Spin conditions in density-matrix bounds: CH₃PH⁻ with P–H4 at 2.9 Å, (6e, 6o)

The model geometry is Cs, with these bond lengths in Å: C–P 1.90; C–H1, C–H2 1.11; C–H3 1.10; P–H4 1.45. Angles: H3–C–P 108°, H1–C–P 115°, H4–P–C 94°. Dihedrals: H1–C–P–H4 62°, H3–C–P–H4 180°. From there P–H4 is set to 2.9 Å, the pieces moving rigidly. H is the Coulomb Hamiltonian of 6 electrons in the 6 natural orbitals of a CASSCF/cc-pVDZ solution, averaged equally over ³A′ and ¹A′, with 10 inner orbitals (8 a′, 2 a″) kept full. This finite model is defined by its integrals in double precision, and its lower bounds say nothing about the continuum.

Orbitals (Cs labels; main atomic weights):
1 (a′): σ(C–H1, C–H2); H1/H2 1s 46%, C 2p 34%
2 (a″): σ(C–H1, C–H2); C 2p 52%, H1/H2 1s 48%
3 (a′): σ(P–H4); H4 1s 58%, P 3p 40%
4 (a′): σ*(P–H4); P 3p 57%, H4 1s 41%
5 (a′): σ*(C–H1, C–H2); H1/H2 1s 50%, C 2s 24%
6 (a″): σ*(C–H1, C–H2); H1/H2 1s 50%, C 2p 43%

The determinant Φ with occupations |221100⟩ and unpaired spins up lies at −380.7699 hartree. E is H's lowest triplet eigenvalue, in millihartree (mEh) from there, and −E will be called the correlation energy. How much does each way of imposing the spin tighten the lower bound, and can the bounds order the triplet and the singlet of this H?

Energy bounds are rounded outwards (lower ones down, upper ones up). The gaps and percentages that follow come from the printed numbers.

⟨H⟩ is linear in the one- and two-electron density matrices (the moments), so its minimum under conditions that every state obeys is a lower bound, here certified in interval arithmetic. The minimizing moments are called the optimum. With annihilators a, occupations n = a†a and their total N, ⟨B†B⟩ ≥ 0 for any linear combination B of monomials aa (D), a†a† (Q) or a†a (G). For aaa (T1) or a†aa (T2), the three-electron terms cancel in ⟨B†B + BB†⟩ ≥ 0. T2′ is ⟨B†B + CC†⟩ ≥ 0, where C is of type a†aa and B adds single annihilators to it.

Full CI (93 ³A′ functions) gives a state Ψ with the leading weights |221100⟩ 0.980, |111111⟩ 0.0085, |201102⟩ 0.0048, |021120⟩ 0.0040, |201120⟩ 0.0017, |021102⟩ 0.00062 and occupations 1.982, 1.978, 1.000, 1.000, 0.020, 0.020. Ψ proves E ≤ −35.313 and is numerically exact, so a lower bound's gap to that is its own slack. The lowest singlet (¹A′, led by |222000⟩ 0.797, |220200⟩ 0.183) is at most −65.570, the lowest quintet (⁵A′, led by |211101⟩ 0.711, |121110⟩ 0.278) is at most 594.3 and the lowest septet (⁷A′, led by |111111⟩ 1.00) is at most 1258.1.

With only ⟨X(N − 6)⟩ = 0, for X = 1 or a†a, every spin is admitted, so the singlet caps the bound at −65.570. ⟨X(S_z − 1)⟩ = 0 admits every S ≥ 1. ⟨S²⟩ = 2 on spin-averaged moments admits mixtures, such as 2/3 singlet and 1/3 quintet (2/3×0 + 1/3×6 = 2). Those trial states give 2/3×(−65.570) + 1/3×594.3 ≈ 154.4, which is above E, so this mixture does no harm. One can also fix ⟨S²⟩ together with any S_z of the triplet. In the top component, S_z = 1, which is Ψ's and has 4 ↑ and 2 ↓ electrons, ⟨S₋S₊⟩ = 2 − 1×2 = 0, so ⟨XS₊⟩ = 0 as well.

Lower bounds on E, with gaps over the correlation energy:
imposed | moments | DQG | DQG+T1 | DQG+T1+T2′ | seconds | ⟨S²⟩ at DQG
no spin | 204 | −66.9 (89%) | −65.8 (86%) | −65.6 (86%) | 0.05/0.09/0.5 | 0.00
S², averaged | 204 | −37.62 (6.5%) | −35.455 (0.40%) | −35.331 (0.051%) | 0.06/0.09/0.5 | 2.00
S_z = 1 alone | 500 | −36.170 (2.4%) | −35.384 (0.20%) | −35.317 (0.011%) | 0.2/0.4/2.3 | 2.00
S², S_z = 0 | 500 | −37.60 (6.5%) | −35.450 (0.39%) | −35.330 (0.048%) | 0.2/0.3/2.3 | 2.00
S², S_z = 1, S₊ | 500 | −36.164 (2.4%) | −35.384 (0.20%) | −35.317 (0.011%) | 0.2/0.4/3.1 | 2.00

The top component closes 63% of the averaged DQG gap. In a true triplet, the projection theorem gives that component's n↑, n↓ = n/2 ± 1/2 ⟨s·S⟩ for an orbital with occupation n and spin s. At the DQG optima (uncertified):
orbital | n↑, n↓ in Ψ | top component | averaged n | averaged ⟨s·S⟩ | implied n↑, n↓
1 | 0.991, 0.991 | 0.990, 0.990 | 1.979 | 0.010 | 0.995, 0.985
2 | 0.989, 0.989 | 0.989, 0.989 | 1.977 | 0.011 | 0.994, 0.983
3 | 1.000, 0.000 | 1.000, 0.000 | 1.027 | 0.978 | 1.003, 0.025
4 | 1.000, 0.000 | 1.000, 0.000 | 0.973 | 0.978 | 0.976, −0.003
5 | 0.010, 0.010 | 0.010, 0.010 | 0.021 | 0.009 | 0.015, 0.006
6 | 0.010, 0.010 | 0.011, 0.011 | 0.023 | 0.013 | 0.018, 0.005
No triplet has n₃↑ = 1.003 or n₄↓ = −0.003.

Even in the top component, the DQG optimum violates T1, for example on orbitals 2 [σ(C–H1, C–H2)] and 5, 6 [σ*(C–H1, C–H2)]. Take B₁ = a₅↓a₅↑a₂↑ and B₂ = a₆↓a₆↑a₂↑ (braces are anticommutators).
rounded mean of | Ψ | DQG
{B₁†, B₁} = n₂↑n₅↑n₅↓ + (1−n₂↑)(1−n₅↑)(1−n₅↓) = 1 − n₂↑ − n₅↑ − n₅↓ + n₂↑n₅↑ + n₂↑n₅↓ + n₅↑n₅↓ | 0.0089 | 0.0101
{B₂†, B₂} = n₂↑n₆↑n₆↓ + (1−n₂↑)(1−n₆↑)(1−n₆↓) | 0.0023 | 0.0015
{B₁†, B₂} = [n₂↑ + (1−n₂↑)]a†₅↑a†₅↓a₆↓a₆↑ = a†₅↑a†₅↓a₆↓a₆↑ | 0.0045 | 0.0051
In the last column the cross term's size exceeds the Cauchy–Schwarz limit √(0.0101×0.0015) = 0.0039. For B = B₁ − 2B₂, ⟨B†B + BB†⟩ = 0.0101 + 4×0.0015 − 4×0.0051 = −0.0043, against 0.0001 in Ψ. Alone, this 2×2 block gives E ≥ −36.113, closing 6.0% of the gap.

There too, the DQG optimum violates T2, for example on orbitals 1 [σ(C–H1, C–H2)] and 5, 6 [σ*(C–H1, C–H2)]. Take B₁ = a†₅↑a₆↓a₁↓ and B₂ = a†₆↑a₅↓a₁↓.
rounded mean of | Ψ | DQG
{B₁†, B₁} = n₁↓(1−n₅↑)n₆↓ + (1−n₁↓)n₅↑(1−n₆↓) = n₅↑ − n₁↓n₅↑ + n₁↓n₆↓ − n₅↑n₆↓ | 0.0089 | 0.0102
{B₂†, B₂} = n₁↓n₅↓(1−n₆↑) + (1−n₁↓)(1−n₅↓)n₆↑ | 0.0023 | 0.0015
{B₁†, B₂} = −[n₁↓ + (1−n₁↓)]a†₆↑a†₆↓a₅↓a₅↑ = −a†₆↑a†₆↓a₅↓a₅↑ | −0.0045 | −0.0051
In the last column the cross term's size exceeds the Cauchy–Schwarz limit √(0.0102×0.0015) = 0.0039. For B = B₁ + 2B₂, ⟨B†B + BB†⟩ = 0.0102 + 4×0.0015 − 4×0.0051 = −0.0042, against 0.0001 in Ψ. Alone, this 2×2 block gives E ≥ −36.116, closing 5.6% of the gap.

With averaged moments, the DQG optimum violates T1, for example on orbitals 1, 2 [σ(C–H1, C–H2)], 3 [σ(P–H4)] and 5, 6 [σ*(C–H1, C–H2)]. Take B₁ = a₆↑a₃↓a₁↑ and B₂ = a₅↑a₃↓a₂↑.
rounded mean of | averaged Ψ | DQG
{B₁†, B₁} = n₁↑n₃↓n₆↑ + (1−n₁↑)(1−n₃↓)(1−n₆↑) = 1 − n₁↑ − n₃↓ − n₆↑ + n₁↑n₃↓ + n₁↑n₆↑ + n₃↓n₆↑ | 0.0071 | 0.0044
{B₂†, B₂} = n₂↑n₃↓n₅↑ + (1−n₂↑)(1−n₃↓)(1−n₅↑) | 0.0071 | 0.0036
{B₁†, B₂} = [n₃↓ + (1−n₃↓)]a†₁↑a†₆↑a₅↑a₂↑ = a†₁↑a†₆↑a₅↑a₂↑ | 0.0069 | 0.0075
In the last column the cross term's size exceeds the Cauchy–Schwarz limit √(0.0044×0.0036) = 0.0040. For B = B₁ − B₂, ⟨B†B + BB†⟩ = 0.0044 + 0.0036 − 2×0.0075 = −0.0070, against 0.0004 in the averaged Ψ.

The singlet is bounded with averaged moments and ⟨S²⟩ = 0. With the top component's bounds and the two trial energies, that encloses its height above the triplet.
conditions | singlet ≥ | at least | at most
DQG | −66.822 | −66.822 − (−35.313) = −31.509 | −65.570 − (−36.164) = −29.406
DQG+T1 | −65.762 | −65.762 − (−35.313) = −30.449 | −65.570 − (−35.384) = −30.186
DQG+T1+T2′ | −65.592 | −65.592 − (−35.313) = −30.279 | −65.570 − (−35.317) = −30.253
DQG proves that the singlet is the lower of the two in these orbitals, and the last rung pins the splitting to a width of 0.026, or 0.086% of the trial energies' difference.